Sturmian bounds for BeHeH₆¹¹⁺ as a piece of the face-centred cubic lattice

Nuclei 1–8, of charges 1, 1, 1, 2, 4, 1, 1, 1, are fixed at (0,0,2), (0,1,1), (0,2,2), (1,1,0), (1,1,2), (2,0,2), (2,1,1) and (2,2,2), in units of 1.2/√2. An electron in ℝ³, at distances r₁, …, r₈ from them, has H = −½Δ − 1/r₁ − 1/r₂ − 1/r₃ − 2/r₄ − 4/r₅ − 1/r₆ − 1/r₇ − 1/r₈ in atomic units. We enclose its ground energy E.

Bounds are rounded outwards (lower ones down, upper ones up), and the ratios Mv/v up for E's lower bound and down for its upper one. Gaps and percentages of −E come from the printed bounds.

The point group C₂v makes the sites within {1,3,6,8} and {2,7} equivalent. The table gives the distances Rᵢⱼ, the potential of the other charges Zⱼ, and ⟨H⟩ (rounded up) in each nucleus's own 1s orbital. Distances, overlaps and matrices are shown rounded, but used unrounded.
site | to 1 | to 2 | to 3 | to 4 | to 5 | to 6 | to 7 | to 8 | Σ Zⱼ/Rᵢⱼ | 1s energy
1 | 0 | 1.2 | 1.70 | 2.08 | 1.2 | 1.70 | 2.08 | 2.4 | 7.21 | −6.68
2 | 1.2 | 0 | 1.2 | 1.2 | 1.2 | 2.08 | 1.70 | 2.08 | 8.22 | −7.28
4 | 2.08 | 1.2 | 2.08 | 0 | 1.70 | 2.08 | 1.2 | 2.08 | 5.95 | −7.88
5 | 1.2 | 1.2 | 1.2 | 1.70 | 0 | 1.2 | 1.2 | 1.2 | 6.18 | −14.1
Site 5 gives E ≤ −14.1, and merging all 12 units of charge gives E ≥ −72.

In the inner product of −½Δ + k²/2, k/rᵢ = Σₙ Pᵢₙ/n, where Pᵢₙ projects on the n² Sturmians of shell n about site i (hydrogen orbitals, all with exponent k). So H ≥ −k²/2 exactly when K = Σ ZᵢPᵢₙ/n is at most k (Birman–Schwinger). Past shell N, replacing 1/n by 1/(N+1) raises K and gives a lower bound on E, while replacing it by 0 gives an upper bound. As Σₙ Pᵢₙ = 1, either leaves a finite matrix.

For N = 1, K ≤ 6 + ½Σ ZᵢPᵢ₁, and that sum's nonzero eigenvalues are those of Mᵢⱼ = S(Rᵢⱼ)Zⱼ, with the overlap S(R) = (1+kR)e^(−kR). For a positive v, the top one lies between the least and greatest (Mv)ᵢ/vᵢ (Collatz–Wielandt). At k = 8.1, S(1.2) = 0.00064 and the rest are under 0.0005. With v = 1 the greatest ratio is 4.004. So K ≤ 6 + 4.004/2 ≤ 8.1, and E ≥ −32.805.
For the upper bound, K ≥ Σ ZᵢPᵢ₁. At k = 4, S(1.2) = 0.048, S(1.70) = 0.0088, S(2.08) = 0.0023 and S(2.4) = 0.00072. Here are M, with its columns summed over equivalent sites, and a v:
M | 1,3,6,8 | 2,7 | 4 | 5 | v | Mv/v
1 | 1.018 | 0.050 | 0.005 | 0.191 | 1 | 4.123
2 | 0.100 | 1.009 | 0.095 | 0.191 | 1 | 4.163
4 | 0.009 | 0.095 | 2 | 0.035 | 0 | –
5 | 0.191 | 0.095 | 0.018 | 4 | 16 | 4.017
So K reaches 4.017 ≥ 4, and E ≤ −8.

More shells, with k tuned, give these bounds in interval arithmetic. Only functions invariant under C₂v are needed, as the ground state is positive.
N | functions | tail 12/(N+1) | lower | upper | gap/(−E) | time
1 | 4 | 6 | −32.1 | −8.0 | 171% | 20 ms
2 | 15 | 4 | −22.3 | −8.6 | 97% | 30 ms
3 | 38 | 3 | −18.1 | −10.0 | 58% | 30 ms
4 | 76 | 12/5 | −16.2 | −11.6 | 33% | 40 ms
6 | 215 | 12/7 | −14.9 | −13.3 | 11% | 80 ms
8 | 464 | 4/3 | −14.49 | −13.79 | 5.0% | 0.3 s
12 | 1420 | 12/13 | −14.31 | −14.05 | 1.8% | 2.9 s
13 | 1778 | 6/7 | −14.29 | −14.08 | 1.5% | 6.4 s
From N = 8 to 13 the gap falls like N^−2.5. At N = 13 the printed upper bound still doesn't beat site 5's single orbital, −14.1. An uncertified Ritz calculation in 407 Gaussians gives −14.20.

A cut only misprices the weight beyond it. Here, uncertified, are the N = 13 trial state's weights ⟨Pᵢₙ⟩ in percent, the Gaussians' ⟨1/rᵢ⟩ = −∂E/∂Zᵢ, and the same derivative of the N = 2 lower bound.
site | n=1 | 2 | 3 | 4 | 5 | 6 | 7 | 8 | n>8 | ⟨1/rᵢ⟩ | at N=2
1 | 0.1 | 1.7 | 10.3 | 26.2 | 26.0 | 11.0 | 6.6 | 3.9 | 14.2 | 0.833 | 2.22
2 | 0.2 | 2.2 | 11.4 | 26.6 | 24.7 | 10.3 | 6.6 | 3.9 | 14.1 | 0.848 | 2.22
4 | <0.1 | 0.1 | 1.2 | 6.2 | 17.2 | 23.5 | 15.0 | 8.1 | 28.7 | 0.600 | 2.22
5 | 90.2 | 9.4 | 0.4 | <0.1 | <0.1 | <0.1 | <0.1 | <0.1 | <0.1 | 3.98 | 6.66
So ⟨−½Δ⟩ ≈ −14.20 + 4×0.833 + 2×0.848 + 2×0.600 + 4×3.98 ≈ 7.9. Cutting only some sites from 8 shells to 2 drops the lower bound from −14.49 to −17.52 for {1,3,6,8} (22% of −E), −16.24 for {4} (12%), −15.83 for {2,7} (9.5%) and −14.49 for {5} (the same to these digits).